A sum of squares for the Majorana–Hubbard model on a graph of six sites and six bonds

The γᵢ are Hermitian, with γᵢγⱼ + γⱼγᵢ = 2δᵢⱼ, and act on 8 states, of both fermion parities. A string is a Hermitian product such as iγ₁γ₂, and squares to 1. Enclose the lowest eigenvalue E₀ of
  (a) H = iγ₁γ₂ + 2iγ₂γ₃ + 3iγ₃γ₄ + 3iγ₃γ₅ + iγ₄γ₅ + 2iγ₅γ₆ − γ₁γ₂γ₃γ₅
  (b) H = iγ₁γ₂ + 3iγ₂γ₃ + iγ₃γ₄ + iγ₃γ₅ + iγ₄γ₅ + iγ₅γ₆ + γ₁γ₂γ₃γ₄
  (c) H = iγ₁γ₂ + iγ₂γ₃ + 2iγ₃γ₄ + iγ₃γ₅ + 2iγ₄γ₅ + 2iγ₅γ₆ + 2γ₁γ₂γ₃γ₄ + 2γ₃γ₄γ₅γ₆

Bounds are rounded outwards (lower ones down, upper ones up). Unless stated otherwise, percentages come from the rounded numbers as printed.

(a) Giving each term its own lowest eigenvalue, E₀ ≥ −13. The aim is to write the energy as a constant plus squares A†A, whose means cannot be negative. Take
  A₁ = 4 + 2iγ₁γ₂ + 5iγ₃γ₅ + 2γ₃γ₄ − 4γ₃γ₆ + iγ₁γ₂γ₃γ₄
    A₁†A₁ = 66 + 20iγ₁γ₂ + 40iγ₃γ₅ − 20γ₁γ₂γ₃γ₅ + 20iγ₄γ₅ + 40iγ₅γ₆ − 10γ₁γ₂γ₄γ₅
  A₂ = 4γ₂ − 6γ₄ − 2γ₅ + 6iγ₃ − γ₁γ₂γ₅
    A₂†A₂ = 93 + 48iγ₂γ₃ + 72iγ₃γ₄ + 12γ₁γ₂γ₄γ₅ + 24iγ₃γ₅
Let W = 6A₁†A₁ + 5A₂†A₂, and compare it with the energy term by term:
operator | coefficient in W | in 120H
iγ₁γ₂ | 6·20 = 120 | 120
iγ₂γ₃ | 5·48 = 240 | 240
iγ₃γ₄ | 5·72 = 360 | 360
iγ₃γ₅ | 6·40 + 5·24 = 360 | 360
iγ₄γ₅ | 6·20 = 120 | 120
iγ₅γ₆ | 6·40 = 240 | 240
γ₁γ₂γ₃γ₅ | 6·(−20) = −120 | −120
γ₁γ₂γ₄γ₅ | 6·(−10) + 5·12 = 0 | 0
1 | 6·66 + 5·93 = 861 | 0
So 120H = W − 861. As ⟨W⟩ ≥ 0, E₀ ≥ −7.175.

For an upper bound, start from the uniform mixture with iγ₂γ₃ = iγ₅γ₆ = −1. With c = cos θ and s = sin θ, U = exp(iθG/2) has U†PU = cP + i·sPG if P anticommutes with G. Apply U in turn for
  G = iγ₂γ₄, c₁ = 3/5, s₁ = −4/5
  G = iγ₃γ₆, c₂ = 15/17, s₂ = 8/17
  G = iγ₄γ₆, c₃ = 40/41, s₃ = 9/41
Only products of the fixed strings have nonzero means in the starting state, so ⟨iγ₁γ₂⟩ = ⟨γ₁γ₂γ₃γ₅⟩ = 0, ⟨iγ₂γ₃⟩ = −c₁c₂ = −9/17, ⟨iγ₃γ₄⟩ = s₁c₂c₃ = −480/697, ⟨iγ₃γ₅⟩ = −s₂ = −8/17, ⟨iγ₄γ₅⟩ = −c₂s₃ = −135/697, ⟨iγ₅γ₆⟩ = −c₂c₃ = −600/697. This gives ⟨H⟩ = 2·(−9/17) + 3·(−480/697) + 3·(−8/17) − 135/697 + 2·(−600/697) = −4497/697 ≤ −6.4519.

Hence −7.175 ≤ E₀ ≤ −6.4519, a gap of 11% of the trial energy's depth below the spectrum's mean (at 0). Numerically (uncertified) E₀ ≈ −6.9925, so the upper bound has 75% of the slack. Of the unrounded lower bound's slack in the ground state, in shares rounded to add up, the squares in turn hold 36%, 64%.

(b) Term by term, E₀ ≥ −9. Take
  A₁ = 1 + 10iγ₃γ₅ − γ₁γ₃ + 4γ₃γ₄ − 4γ₃γ₆ + 5iγ₁γ₂γ₄γ₅
    A₁†A₁ = 159 + 20iγ₃γ₅ + 20iγ₁γ₅ + 80iγ₄γ₅ + 80iγ₅γ₆ + 100γ₁γ₂γ₃γ₄ + 40iγ₁γ₂γ₃γ₄γ₅γ₆
  A₂ = 3γ₁ − 10γ₃ + 12iγ₂ − 4iγ₄ − 3iγ₅ + γ₁γ₂γ₄
    A₂†A₂ = 279 + 80iγ₁γ₂ − 18iγ₁γ₅ + 240iγ₂γ₃ + 80iγ₃γ₄ + 60iγ₃γ₅ − 20γ₁γ₂γ₃γ₄
Let W = A₁†A₁ + A₂†A₂:
operator | in W | in 80H
iγ₁γ₂ | 80 | 80
iγ₂γ₃ | 240 | 240
iγ₃γ₄ | 80 | 80
iγ₃γ₅ | 20 + 60 = 80 | 80
iγ₄γ₅ | 80 | 80
iγ₅γ₆ | 80 | 80
γ₁γ₂γ₃γ₄ | 100 − 20 = 80 | 80
iγ₁γ₅ | 20 − 18 = 2 | 0
iγ₁γ₂γ₃γ₄γ₅γ₆ | 40 | 0
1 | 159 + 279 = 438 | 0
So 80H = W − 438 − 2iγ₁γ₅ − 40iγ₁γ₂γ₃γ₄γ₅γ₆. As ⟨W⟩ ≥ 0 and no string's mean exceeds 1 in size, E₀ ≥ (−438 − 2 − 40)/80 = −6.

For an upper bound, start from the state with iγ₂γ₃ = iγ₁γ₄ = iγ₅γ₆ = −1. Apply U in turn for
  G = iγ₂γ₄, c₁ = 4/5, s₁ = −3/5
  G = iγ₄γ₆, c₂ = 12/13, s₂ = 5/13
  G = iγ₃γ₆, c₃ = 40/41, s₃ = 9/41
Then ⟨iγ₁γ₂⟩ = s₁ = −3/5, ⟨iγ₂γ₃⟩ = −c₁c₃ = −32/41, ⟨iγ₃γ₄⟩ = s₁c₂c₃ = −288/533, ⟨iγ₃γ₅⟩ = −c₂s₃ = −108/533, ⟨iγ₄γ₅⟩ = −s₂ = −5/13, ⟨iγ₅γ₆⟩ = ⟨γ₁γ₂γ₃γ₄⟩ = −c₂c₃ = −480/533. This gives ⟨H⟩ = −3/5 + 3·(−32/41) − 288/533 − 108/533 − 5/13 − 480/533 − 480/533 ≤ −5.8701.

Hence −6 ≤ E₀ ≤ −5.8701, a gap of 2.2% of the trial energy's depth below the spectrum's mean (at 0). Numerically E₀ ≈ −5.9030, so the lower bound has 75% of the slack. The squares hold 20%, 53%, and the leftover terms 27%.

(c) Term by term, E₀ ≥ −13. Take
  A₁ = 4 + iγ₂γ₃ + 2iγ₃γ₄ + 2γ₃γ₄γ₅γ₆
    A₁² = 25 + 8iγ₂γ₃ + 16iγ₃γ₄ + 16γ₃γ₄γ₅γ₆ − 8iγ₅γ₆
  A₂ = 3iγ₃γ₄ − 6γ₃γ₄γ₅γ₆ + 2iγ₃γ₆ − iγ₄γ₆ + 2γ₁γ₂γ₅γ₆
    A₂² = 54 + 36iγ₅γ₆ + 12iγ₁γ₂γ₃γ₄γ₅γ₆ + 24iγ₄γ₅ + 12iγ₃γ₅ + 24γ₁γ₂γ₃γ₄
Let W = 3A₁² + 2A₂²:
operator | in W | in 24H
iγ₁γ₂ | 0 | 24
iγ₂γ₃ | 3·8 = 24 | 24
iγ₃γ₄ | 3·16 = 48 | 48
iγ₃γ₅ | 2·12 = 24 | 24
iγ₄γ₅ | 2·24 = 48 | 48
iγ₅γ₆ | 3·(−8) + 2·36 = 48 | 48
γ₁γ₂γ₃γ₄ | 2·24 = 48 | 48
γ₃γ₄γ₅γ₆ | 3·16 = 48 | 48
iγ₁γ₂γ₃γ₄γ₅γ₆ | 2·12 = 24 | 0
1 | 3·25 + 2·54 = 183 | 0
So 24H = W − 183 + 24iγ₁γ₂ − 24iγ₁γ₂γ₃γ₄γ₅γ₆. Thus E₀ ≥ (−183 − 24 − 24)/24 = −77/8 = −9.625.

For an upper bound, start from the state with iγ₁γ₂ = iγ₃γ₄ = iγ₅γ₆ = −1. Apply U in turn for
  G = iγ₄γ₆, c₁ = 24/25, s₁ = 7/25
  G = iγ₁γ₃, c₂ = 40/41, s₂ = −9/41
Then ⟨iγ₁γ₂⟩ = ⟨γ₃γ₄γ₅γ₆⟩ = −c₂ = −40/41, ⟨iγ₂γ₃⟩ = s₂ = −9/41, ⟨iγ₃γ₄⟩ = −c₁c₂ = −192/205, ⟨iγ₃γ₅⟩ = 0, ⟨iγ₄γ₅⟩ = −s₁ = −7/25, ⟨iγ₅γ₆⟩ = ⟨γ₁γ₂γ₃γ₄⟩ = −c₁ = −24/25. This gives ⟨H⟩ = −40/41 − 9/41 + 2·(−192/205) + 2·(−7/25) + 2·(−24/25) + 2·(−24/25) + 2·(−40/41) = −1931/205 ≤ −9.4195.

Hence −9.625 ≤ E₀ ≤ −9.4195, a gap of 2.2% of the trial energy's depth below the spectrum's mean (at 0). Numerically E₀ ≈ −9.5039, so the lower bound has 59% of the slack. The squares hold 54%, 29%, and the leftover terms 17%.